Periodic minorants for the fluxonium potential 0.5φ² − cos φ

A Josephson junction shunted by an inductor, at zero flux, has H = 4n² + V in units of its charging energy, with V = 0.5φ² − cos φ. Here n = −i d/dφ, and φ runs over the whole line. Bound the two lowest levels, E₀ and E₁.

Bounds, including those on π² and E₁ − E₀, are rounded outwards (lower ones down, upper ones up). Gaps come from the printed numbers.

Replacing the cosine by −1 leaves an oscillator of frequency √8, so E₀ ≥ 0.41 and E₁ ≥ 3.24. To do better, take a whole number M, put z = cos(φ/M), and keep the first J of the positive terms in φ² = M²[2(1 − z) + (1/3)(1 − z)² + (4/45)(1 − z)³ + …], for |φ| ≤ πM. Neumann cuts at ±πM only lower the levels, so in each parity the lesser of the inner level and the least V outside is a lower bound. With M = 2, V > 18.6 outside, as π² > 9.8, and J = 1 gives V ≥ −2z² − 4z + 5 inside. The inner problem's lowest even and odd states ψ have the sign of a factor G, so μₜ = ∫zᵗGψ dφ are moments of a positive measure (Handy and Bessis). Write (H − E)Gh(z) = GR, with primes for d/dz. Then ∫GRψ dφ = 0 is their recursion.
For E₀, with G = 1 and μ₀ = 1:
  R = (z² − 1)h″ + zh′ + (−2z² − 4z + 5 − E)h
  −2μₜ₊₂ − 4μₜ₊₁ + [(t² + 5) − E]μₜ − t(t − 1)μₜ₋₂ = 0
  μ₂ = 2.5 − 0.5E − 2μ₁
  μ₃ = −5 + E + 7μ₁ − 0.5Eμ₁
  μ₄ = 20.25 − 5.5E + 0.25E² − 23μ₁ + 2Eμ₁
At E = 0.79,
  h = z⁴ + z³ + 2z² + 2.1z + 1.2
  h′ = 4z³ + 3z² + 4z + 2.1
  h″ = 12z² + 6z + 4
  R = −2z⁶ − 6z⁵ + 12.21z⁴ + 1.01z³ − 6.38z² + 0.141z + 1.052
R is positive for −1 < z < 1. As h > 0 too, the local energy E + R/h exceeds E, and E₀ > 0.79 (Barta).
For E₁, with G = sin(φ/4) and μ₀ = 1:
  R = (z² − 1)h″ + (2z + 1)h′ + (−2z² − 4z + 5.25 − E)h
  −2μₜ₊₂ − 4μₜ₊₁ + [0.25(4t² + 4t + 21) − E]μₜ + tμₜ₋₁ − t(t − 1)μₜ₋₂ = 0
  μ₂ = 2.625 − 0.5E − 2μ₁
  μ₃ = −4.75 + E + 7.625μ₁ − 0.5Eμ₁
  μ₄ = (1489 − 392E + 16E² − 1632μ₁ + 128Eμ₁)/64
At E = 3.97,
  h = z⁴ + 2z³ + 3.5z² + 4.3z + 2.7
  h′ = 4z³ + 6z² + 7z + 4.3
  h″ = 12z² + 12z + 7
  R = −2z⁶ − 8z⁵ + 6.28z⁴ + 7.96z³ − 3.12z² − 1.696z + 0.756
R is positive for −1 < z < 1, with minimum 0.16 at z ≈ 0.393. Also h > 0, so E₁ > 3.97.

The table has the best bounds found for other M and J too, each with an exactly checked h. Diagonalization guides the choice of M, E and the highest moment, and the times leave out the lower orders run first. The gap is from E₀'s lower bound to its best upper bound, which is given below, relative to E₁ − E₀ ≈ 3.52.

M | J | highest moment in either parity | E₀ ≥ | E₁ ≥ | gap | seconds
2 | 1 | 12 | 0.836 | 4.11 | 0.012 | 0.2
2 | 2 | 12 | 0.8724 | 4.333 | 0.0021 | 0.2
3 | 1 | 16 | 0.861 | 4.28 | 0.0053 | 0.2
3 | 3 | 16 | 0.87960 | 4.3986 | 6.4×10⁻⁵ | 0.3
4 | 4 | 24 | 0.8798190 | 4.401142 | 1.6×10⁻⁶ | 0.5
5 | 8 | 32 | 0.8798245267 | 4.401221048 | 3.7×10⁻¹⁰ | 2

For M = 3 and J = 3 the potential is −4.4z³ + 2.7z² − 10.2z + 10.9. Moments up to z⁴, z⁸, z¹² and z¹⁶ give E₀ ≥ −0.8, 0.823, 0.87933 and 0.87960.

From above, a Gaussian of variance v, and φ times it, have the energies
  1/v + 0.5v − exp(−0.5v)
  3/v + 1.5v − (1 − v) exp(−0.5v)

oscillator states of each parity | v | E₀ ≤ | E₁ ≤
1 | 1 | 0.894 | 4.501
4 | 1 | 0.8798290 | 4.401281
12 | 1 | 0.8798245280 | 4.401221067
45 | 0.6 | 0.8798245282 | 4.401221067

So the best bounds put the transition energy E₁ − E₀ in [3.5213965200, 3.5213965403].